A particle in a floor plan of nine rectangles

A · · ·
B C D E
F G H I

The columns are 1, 3, 4 and 2 wide, and the rows, from the top, 4, 2 and 2 high. Bound the lowest eigenvalue λ of the continuum −∇² in the lettered region, with ψ = 0 on its walls. Where is the coarse lower bound's slack?

Bounds are rounded outwards (lower ones down, upper ones up). Gaps come from the printed bounds.

Enlarging the region lowers λ, so the enclosing 10×8 box gives λ ≥ π²(1/100 + 1/64) ≥ 0.2529. Rounding it into a disc of the same area 44 also lowers it (Faber–Krahn), so λ ≥ 2.4048²π/44 ≥ 0.4129. Along a wall-to-wall chord of length ℓ, the kinetic energy is at least π²/ℓ² per unit probability. Summed over the axis-parallel chords through a point, 1/ℓ² is 1/100 + 1/64 = 41/1600 in B and F; 1/100 + 1/16 = 29/400 in C, D, E, G, H and I; 1/64 + 1 = 65/64 in A. So λ ≥ 41π²/1600 ≥ 0.2529.

The inscribed 10×4 rectangle BCDEFGHI gives λ ≤ 29π²/400 ≤ 0.7156.

Hersch's method gives each shared edge its own number p, and adds p∫ψ² over that edge to the energy on one side and −p∫ψ² on the other, which changes nothing in total. Each rectangle then separates into intervals with these Robin coefficients at their ends (∞ at walls), and λ is at least the lowest rectangle's level. The table gives each interval's two coefficients and its ground state, with rounded constants and coordinates measured within the rectangle, and adds up the exact levels, each rounded down.

rectangle | x ends: ground state | y ends: ground state | level ≥
A | (∞, ∞): sin(πx) | (−3.025, ∞): sinh(3.02(4−y)) | 9.8696 − 9.1507 = 0.7189
B | (∞, −0.906): sin(0.526x) | (−0.021, 3.025): sin(0.662(2−y) + 0.22) | 0.2767 + 0.4380 = 0.7147
C | (0.906, −0.1): sin(0.310x + 0.33) | (0.002, ∞): sin(0.787(2−y)) | 0.0959 + 0.6188 = 0.7147
D | (0.1, 0.433): cos(0.313x − 0.31) | (0, ∞): cos(πy/4) | 0.0981 + 0.6168 = 0.7149
E | (−0.433, ∞): sin(0.313(2−x)) | (0.001, ∞): sin(0.786(2−y)) | 0.0978 + 0.6178 = 0.7156
F | (∞, −0.974): sin(0.279x) | (∞, 0.021): sin(0.799y) | 0.0775 + 0.6376 = 0.7151
G | (0.974, −0.1): sin(0.317x + 0.31) | (∞, −0.002): sin(0.784y) | 0.1003 + 0.6148 = 0.7151
H | (0.1, 0.432): cos(0.313x − 0.31) | (∞, 0): sin(πy/4) | 0.0980 + 0.6168 = 0.7148
I | (−0.432, ∞): sin(0.315(2−x)) | (∞, −0.001): sin(0.785y) | 0.0992 + 0.6158 = 0.7150

Hence λ ≥ 0.7147, set by B and C. Subdividing tightens this. Each row below uses the optimal p on its grid for the lower bound, and Rayleigh–Ritz with piecewise biquadratic functions for the upper one. Graded parts grow as 1:3:5:… from both ends.

parts per side | numbers p | functions | lower | upper | gap/upper | time
1 | 11 | 23 | 0.7150 | 0.7202 | 0.72% | 7 ms
2 equal | 58 | 117 | 0.71510 | 0.71566 | 0.078% | 20 ms
4 equal | 260 | 521 | 0.71518 | 0.71532 | 0.020% | 40 ms
8 equal | 1096 | 2193 | 0.715229 | 0.715286 | 0.0080% | 0.1 s
8 graded | 1096 | 2193 | 0.715255 | 0.715285 | 0.0042% | 0.2 s
16 graded | 4496 | 8993 | 0.7152698 | 0.7152768 | 0.00098% | 0.5 s

The certificate's 0.7147 closes 99.8% of the gap between Faber–Krahn's 0.4129 and the upper bound 0.7152768.

With undivided rectangles, the best p makes all 9 levels equal, and their Lagrange multipliers act as probabilities. On the best trial state the 9 inequalities have a total slack of 0.7152768 − 0.7150 ≈ 0.00028. The shares, uncertified, are:

rectangle | multiplier | trial probability | slack
D | 32.1% | 32.2% | <0.1%
H | 32.1% | 32.2% | 0.2%
C | 15.2% | 15.1% | 10.1%
G | 15.1% | 15.1% | 0.4%
E, I (each) | 2.4% | 2.4% | <0.1%
B | 0.4% | 0.3% | 81.7%
F | 0.3% | 0.3% | 0.4%
A | <0.1% | <0.1% | 7.2%